Solvable potentials from below for a quadratic-plus-quartic potential in three dimensions

(a) A particle in three dimensions has H = −∇² + V with V = r⁴ − r²/2 (ħ²/2m = 1). E₀ < E₁ < … are its levels among radial states. Bound the first levels from below, each by its own solvable potential, and enclose the spacing E₁ − E₀.
(b) As in (a), with V = r⁴ − 2r².
(c) As in (a), with V = r⁴ − 4r².

Bounds are rounded outwards (lower ones down, upper ones up). Percentages and bounds on E₁ − E₀ come from the rounded numbers as printed.

(a) Here ∇²ψ = ψ″ + 2ψ′/r, with weight r².

By the min–max principle, V ≥ V₀ + C everywhere puts each level at least C above the matching level of V₀. The best V₀ can differ for each n.

Level n = 0. The harmonic potential V₀ = 9r²/4 has levels eₙ = (3/2)(4n + 3). Since
  V − V₀ + 121/64 = r⁴ − 11r²/4 + 121/64 = (r² − 11/8)² ≥ 0
min–max gives E₀ ≥ 9/2 − 121/64 = 167/64.

Level n = 1. The harmonic potential V₀ = 4r² has levels eₙ = 2(4n + 3). Since
  V − V₀ + 81/16 = r⁴ − 9r²/2 + 81/16 = (r² − 9/4)² ≥ 0
min–max gives E₁ ≥ 14 − 81/16 = 143/16.

Level n = 2. The harmonic potential V₀ = 4r² has levels eₙ = 2(4n + 3). Since
  V − V₀ + 41/8 = r⁴ − 9r²/2 + 41/8 = (r² − 9/4)² + 1/16 ≥ 0
min–max gives E₂ ≥ 22 − 41/8 = 135/8.

Upper bounds. The eigenvalues of H on any two-dimensional subspace, its Ritz values, lie above E₀ and E₁ in turn. Take φ = e^(−r²) and the orthogonal χ = (r² − 3/4)φ. Matrix elements are taken as (g, Hh) = ∫(g′h′ + Vgh). Averaging over the normalized φ², ⟨rⁿ⁺²⟩/⟨rⁿ⟩ = (n + 3)/4, so ⟨r²⟩ = 3/4, ⟨r⁴⟩ = 15/16, ⟨r⁶⟩ = 105/64 and ⟨r⁸⟩ = 945/256. Then
  (φ, Hφ) = ⟨r⁴ + 7r²/2⟩ = 15/16 + 21/8 = 57/16
  (φ, Hχ) = ⟨r⁶ + 11r⁴/4 − 53r²/8⟩ = 105/64 + 165/64 − 159/32 = −3/4
  (χ, Hχ) = ⟨r⁸ + 2r⁶ − 203r⁴/16 + 383r²/32⟩ = 945/256 + 105/32 − 3045/256 + 1149/128 = 519/128
  ‖χ‖² = ⟨r⁴ − 3r²/2 + 9/16⟩ = 15/16 − 9/8 + 9/16 = 3/8
The Ritz values solve (E − 57/16)(E − 173/16) = 3/2, so E₀ ≤ 115/16 − √((29/8)² + 3/2) = 115/16 − √937/8 < 3.37 and E₁ ≤ 115/16 + √((29/8)² + 3/2) = 115/16 + √937/8 < 11.02.

So 2.60 ≤ E₀ ≤ 3.37 and 8.93 ≤ E₁ ≤ 11.02, which gives 5.56 ≤ E₁ − E₀ ≤ 8.42. Numerically (not certified) the levels are 3.334, 10.854 and 20.174, so the lower bounds 2.60, 8.93 and 16.87 miss by 9.8%, 26% and 44% of the first spacing.

(b) Level n = 0. The harmonic potential V₀ = r² has levels eₙ = 4n + 3. Since
  V − V₀ + 9/4 = r⁴ − 3r² + 9/4 = (r² − 3/2)² ≥ 0
min–max gives E₀ ≥ 3 − 9/4 = 3/4.

Level n = 1. The harmonic potential V₀ = 9r²/4 has levels eₙ = (3/2)(4n + 3). Since
  V − V₀ + 289/64 = r⁴ − 17r²/4 + 289/64 = (r² − 17/8)² ≥ 0
min–max gives E₁ ≥ 21/2 − 289/64 = 383/64.

Level n = 2. The harmonic potential V₀ = 4r² has levels eₙ = 2(4n + 3). Since
  V − V₀ + 9 = r⁴ − 6r² + 9 = (r² − 3)² ≥ 0
min–max gives E₂ ≥ 22 − 9 = 13.

Upper bounds. Take φ = e^(−5r²/6) and the orthogonal χ = (r² − 9/10)φ. Averaging over the normalized φ², ⟨rⁿ⁺²⟩/⟨rⁿ⟩ = 3(n + 3)/10, so ⟨r²⟩ = 9/10, ⟨r⁴⟩ = 27/20, ⟨r⁶⟩ = 567/200 and ⟨r⁸⟩ = 15309/2000. Then
  (φ, Hφ) = ⟨r⁴ + 7r²/9⟩ = 27/20 + 7/10 = 41/20
  (φ, Hχ) = ⟨r⁶ − 11r⁴/90 − 121r²/30⟩ = 567/200 − 33/200 − 363/100 = −24/25
  (χ, Hχ) = ⟨r⁸ − 46r⁶/45 − 2177r⁴/300 + 1063r²/100⟩ = 15309/2000 − 1449/500 − 19593/2000 + 9567/1000 = 4527/1000
  ‖χ‖² = ⟨r⁴ − 9r²/5 + 81/100⟩ = 27/20 − 81/50 + 81/100 = 27/50
The Ritz values solve (E − 41/20)(E − 503/60) = 128/75, so E₀ ≤ 313/60 − √((19/6)² + 128/75) < 1.8 and E₁ ≤ 313/60 + √((19/6)² + 128/75) < 8.7.

So 0.7 ≤ E₀ ≤ 1.8 and 5.9 ≤ E₁ ≤ 8.7, which gives 4.1 ≤ E₁ − E₀ ≤ 8.0. Numerically (not certified) the levels are 1.71, 8.33 and 16.84, so the lower bounds 0.7, 5.9 and 13.0 miss by 15%, 37% and 58% of the first spacing.

(c) Level n = 0. The harmonic potential V₀ = r²/4 has levels eₙ = (1/2)(4n + 3). Since
  V − V₀ + 289/64 = r⁴ − 17r²/4 + 289/64 = (r² − 17/8)² ≥ 0
min–max gives E₀ ≥ 3/2 − 289/64 = −193/64.

Level n = 1. The harmonic potential V₀ = r² has levels eₙ = 4n + 3. Since
  V − V₀ + 25/4 = r⁴ − 5r² + 25/4 = (r² − 5/2)² ≥ 0
min–max gives E₁ ≥ 7 − 25/4 = 3/4.

Level n = 2. The harmonic potential V₀ = 9r²/4 has levels eₙ = (3/2)(4n + 3). Since
  V − V₀ + 49/5 = r⁴ − 25r²/4 + 49/5 = (r² − 25/8)² + 11/320 ≥ 0
min–max gives E₂ ≥ 33/2 − 49/5 = 67/10.

Upper bounds. Take φ = r^(2/3) e^(−5r²/6) and the orthogonal χ = (r² − 13/10)φ. Averaging over the normalized φ², ⟨rⁿ⁺²⟩/⟨rⁿ⟩ = (3n + 13)/10, so ⟨1/r²⟩ = 10/7, ⟨r²⟩ = 13/10, ⟨r⁴⟩ = 247/100, ⟨r⁶⟩ = 247/40 and ⟨r⁸⟩ = 7657/400. Then
  (φ, Hφ) = ⟨r⁴ − 11r²/9 − 20/9 + 4/(9r²)⟩ = 247/100 − 143/90 − 20/9 + 40/63 = −1483/2100
  (φ, Hχ) = ⟨r⁶ − 227r⁴/90 − 119r²/30 + 14/3 − 26/(45r²)⟩ = 247/40 − 56069/9000 − 1547/300 + 14/3 − 52/63 = −1199/875
  (χ, Hχ) = ⟨r⁸ − 172r⁶/45 − 3619r⁴/900 + 1949r²/100 − 377/45 + 169/(225r²)⟩ = 7657/400 − 10621/450 − 893893/90000 + 25337/1000 − 377/45 + 338/315 = 127413/35000
  ‖χ‖² = ⟨r⁴ − 13r²/5 + 169/100⟩ = 247/100 − 169/50 + 169/100 = 39/50
The Ritz values solve (E + 1483/2100)(E − 3267/700) = 2875202/1194375, so E₀ ≤ 4159/2100 − √((403/150)² + 2875202/1194375) < −1.1 and E₁ ≤ 4159/2100 + √((403/150)² + 2875202/1194375) < 5.1.

So −3.1 ≤ E₀ ≤ −1.1 and 0.7 ≤ E₁ ≤ 5.1, which gives 1.8 ≤ E₁ − E₀ ≤ 8.2. Numerically (not certified) the levels are −1.25, 4.61 and 12.04, so the lower bounds −3.1, 0.7 and 6.7 miss by 32%, 67% and 91% of the first spacing.